How densely can fermions fill a Landau level with some angular momenta forbidden?

Two species of fermions, in equal numbers, occupy one Landau level of the infinite plane, with magnetic length 1, and m is a pair's relative angular momentum. We bound the greatest filling ν, in particles per flux quantum, at which (a) no like pair has m = 1, and no unlike pair m = 1, 2 or 3; (b) no like pair has m = 1 or 5, and no unlike pair m = 3; (c) no like pair has m = 1, 3 or 5, and no unlike pair m = 1 or 3.

Ceilings on ν are rounded up, and ratios come from the printed numbers.

A particle has on average aₘ ≥ 0 partners of relative angular momentum m in its own species, and bₘ ≥ 0 in the other. The guiding centres Rⱼ have three nonnegative structure factors s = ⟨|Σⱼσⱼ exp(ik·Rⱼ)|²⟩/N, averaged over angles. In s₊, σ = 1 and the mean density's peak is removed; in s₋, σ = ±1 by species; and in sₓ, σ flips the species. With [f] = ∫s f exp(−x/2) dx, x = k² and Laguerre's Lₘ(x),

aₘ = ν − 2(−1)ᵐ + ([Lₘ]₊ + [Lₘ]₋)/2, bₘ = ν + ([Lₘ]₊ − [Lₘ]₋)/2, [Lₘ]ₓ = (−1)ᵐ(2 − bₘ).

The last relation holds because swapping a pair's labels is, by the statistics, swapping its positions. Likewise aₘ = 0 for even m. A nonnegative function has a nonnegative moment, and adding amplitudes until only ν is left caps ν. Interval arithmetic proves each inequality for all x ≥ 0.

(a) a₁ = b₁ = b₂ = b₃ = 0. Laughlin's Π(zᵢ − zⱼ)³, with the species apart, reaches ν = 1/3.
W₊ = 0.4985L₀ + 0.2625L₁ + 0.1475L₂ + 0.0645L₃ + 0.0265L₄ − 0.0005L₅ = 0.999 − 0.8545x + 0.495x²/2 − 0.1655x³/6 + 0.024x⁴/24 + 0.0005x⁵/120 ≥ 0
W₋ = 0.1305L₀ − 0.0305L₁ − 0.0255L₂ − 0.0645L₃ − 0.0075L₄ − 0.0005L₅ = 0.002 + 0.3075x − 0.269x²/2 + 0.0995x³/6 − 0.01x⁴/24 + 0.0005x⁵/120 ≥ 0
Y = 0.368L₀ + 0.203L₁ + 0.124L₂ + 0.057L₃ + 0.034L₄ = 0.786 − 0.758x + 0.499x²/2 − 0.193x³/6 + 0.034x⁴/24 ≥ 0

x | 0.5 | 1 | 2 | 2.7 | 3 | 4.9 | 8.6 | 9.8
W₊ | 0.630 | 0.365 | 0.075 | 0.007 | 0.0003 | 0.098 | 0.077 | 0.034
W₋ | 0.124 | 0.191 | 0.205 | 0.157 | 0.129 | 0.002 | 1.164 | 2.240
Y | 0.465 | 0.247 | 0.033 | 0.0004 | 0.004 | 0.095 | 0.010 | 0.111

So 0 ≤ [W₊]₊ + [W₋]₋ + [Y]ₓ + 0.001a₅ = 1.61 − 1.998ν, and ν ≤ 0.8059.

(b) a₁ = a₅ = b₃ = 0. Halperin's state, with powers 7 (like) and 4 (unlike), reaches ν = 2/11.
W₊ = 0.625L₀ + 0.25L₁ + 0.13L₂ + 0.005L₃ − 0.005L₅ = 1.005 − 0.5x + 0.095x²/2 + 0.045x³/6 − 0.025x⁴/24 + 0.005x⁵/120 ≥ 0
W₋ = 0.615L₀ + 0.24L₁ + 0.12L₂ − 0.005L₃ − 0.005L₅ = 0.965 − 0.44x + 0.055x²/2 + 0.055x³/6 − 0.025x⁴/24 + 0.005x⁵/120 ≥ 0
Y = 0.01L₀ − 0.01L₁ + 0.01L₂ = 0.01 − 0.01x + 0.01x²/2 ≥ 0

x | 0.5 | 1.1 | 2 | 3.9 | 4 | 7 | 10.8 | 15
W₊ | 0.768 | 0.521 | 0.240 | 0.019 | 0.021 | 0.604 | 2.544 | 8.411
W₋ | 0.753 | 0.525 | 0.253 | 0.008 | 0.008 | 0.576 | 2.918 | 10.40
Y | 0.006 | 0.005 | 0.010 | 0.047 | 0.050 | 0.185 | 0.485 | 0.985

So 0 ≤ [W₊]₊ + [W₋]₋ + [Y]ₓ = 2.08 − 2.01ν, and ν ≤ 1.0349.

(c) a₁ = a₃ = a₅ = b₁ = b₃ = 0. Halperin's state, with powers 7 (like) and 4 (unlike), reaches ν = 2/11.
W₊ = 0.364L₀ + 0.226L₁ + 0.1685L₂ + 0.109L₃ + 0.0745L₄ + 0.0385L₅ + 0.0195L₆ − 0.0005L₇ = 0.9995 − 1.494x + 1.6095x²/2 − 1.1645x³/6 + 0.542x⁴/24 − 0.145x⁵/120 + 0.016x⁶/720 + 0.0005x⁷/5040 ≥ 0
W₋ = 0.362L₀ + 0.225L₁ + 0.1675L₂ + 0.108L₃ + 0.0745L₄ + 0.0385L₅ + 0.0195L₆ − 0.0005L₇ = 0.9945 − 1.488x + 1.6055x²/2 − 1.1635x³/6 + 0.542x⁴/24 − 0.145x⁵/120 + 0.016x⁶/720 + 0.0005x⁷/5040 ≥ 0
Y = 0.002L₀ + 0.001L₂ = 0.003 − 0.002x + 0.001x²/2 ≥ 0

x | 0.5 | 1 | 1.9 | 4 | 6.6 | 10 | 15.5
W₊ | 0.431 | 0.138 | 0.0003 | 0.115 | 0.006 | 0.665 | 0.389
W₋ | 0.428 | 0.137 | 0.001 | 0.112 | 0.001 | 0.687 | 0.617
Y | 0.002 | 0.002 | 0.001 | 0.003 | 0.012 | 0.033 | 0.092

So 0 ≤ [W₊]₊ + [W₋]₋ + [Y]ₓ + 0.001a₇ = 1.018 − 1.999ν, and ν ≤ 0.5093.

Optimized ceilings on ν follow, first from the pair constraints up to a given m, and last with one group of them left out.

Constraints | (a) | (b) | (c) | Time
m ≤ 3 | 0.9622 | – | – | 0.06 s
m ≤ 5 | 0.8026 | 1.0001 | 0.6669 | 0.1 s
m ≤ 7 | 0.7946 | 0.8998 | 0.5001 | 0.2 s
m ≤ 11 | 0.7634 | 0.8944 | 0.4877 | 0.3 s
m ≤ 15 | 0.7579 | 0.8941 | 0.4782 | 0.3 s
m ≤ 19 | 0.7569 | 0.8908 | 0.4753 | 0.5 s
m ≤ 18 without aₘ ≥ 0 | 0.7591 | 0.8961 | 0.4855 | –
m ≤ 19 without bₘ ≥ 0 | 0.7849 | 0.8908 | 0.4753 | –
m ≤ 19 without sₓ ≥ 0 | 0.8369 | 0.8908 | 0.4753 | –

So the greatest filling lies (a) between 1/3 and 0.7569, a ratio of 2.27; (b) between 2/11 and 0.8908, a ratio of 4.90; (c) between 2/11 and 0.4753, a ratio of 2.61. With pair constraints alone, the relaxations' optima begin with these uncertified amplitudes, where 0 means under 0.0005:

m | 0 | 1 | 2 | 3 | 4 | 5 | 6 | 7 | 8 | 9
(a) aₘ | 0 | 0 | 0 | 3.33 | 0 | 2.19 | 0 | 0.28 | 0 | 2.13
(a) bₘ | 1.19 | 0 | 0 | 0 | 1.64 | 2.95 | 0.55 | 0.15 | 0 | 0
(b) aₘ | 0 | 0 | 0 | 4.49 | 0 | 0 | 0 | 0.11 | 0 | 4.43
(b) bₘ | 0.79 | 1.76 | 0.19 | 0 | 0.70 | 1.54 | 1.39 | 1.72 | 0.86 | 0.42
(c) aₘ | 0 | 0 | 0 | 0 | 0 | 0 | 0 | 5.51 | 0 | 0.51
(c) bₘ | 1.05 | 0 | 0.14 | 0 | 0 | 1.24 | 1.03 | 0.85 | 0.85 | 0.57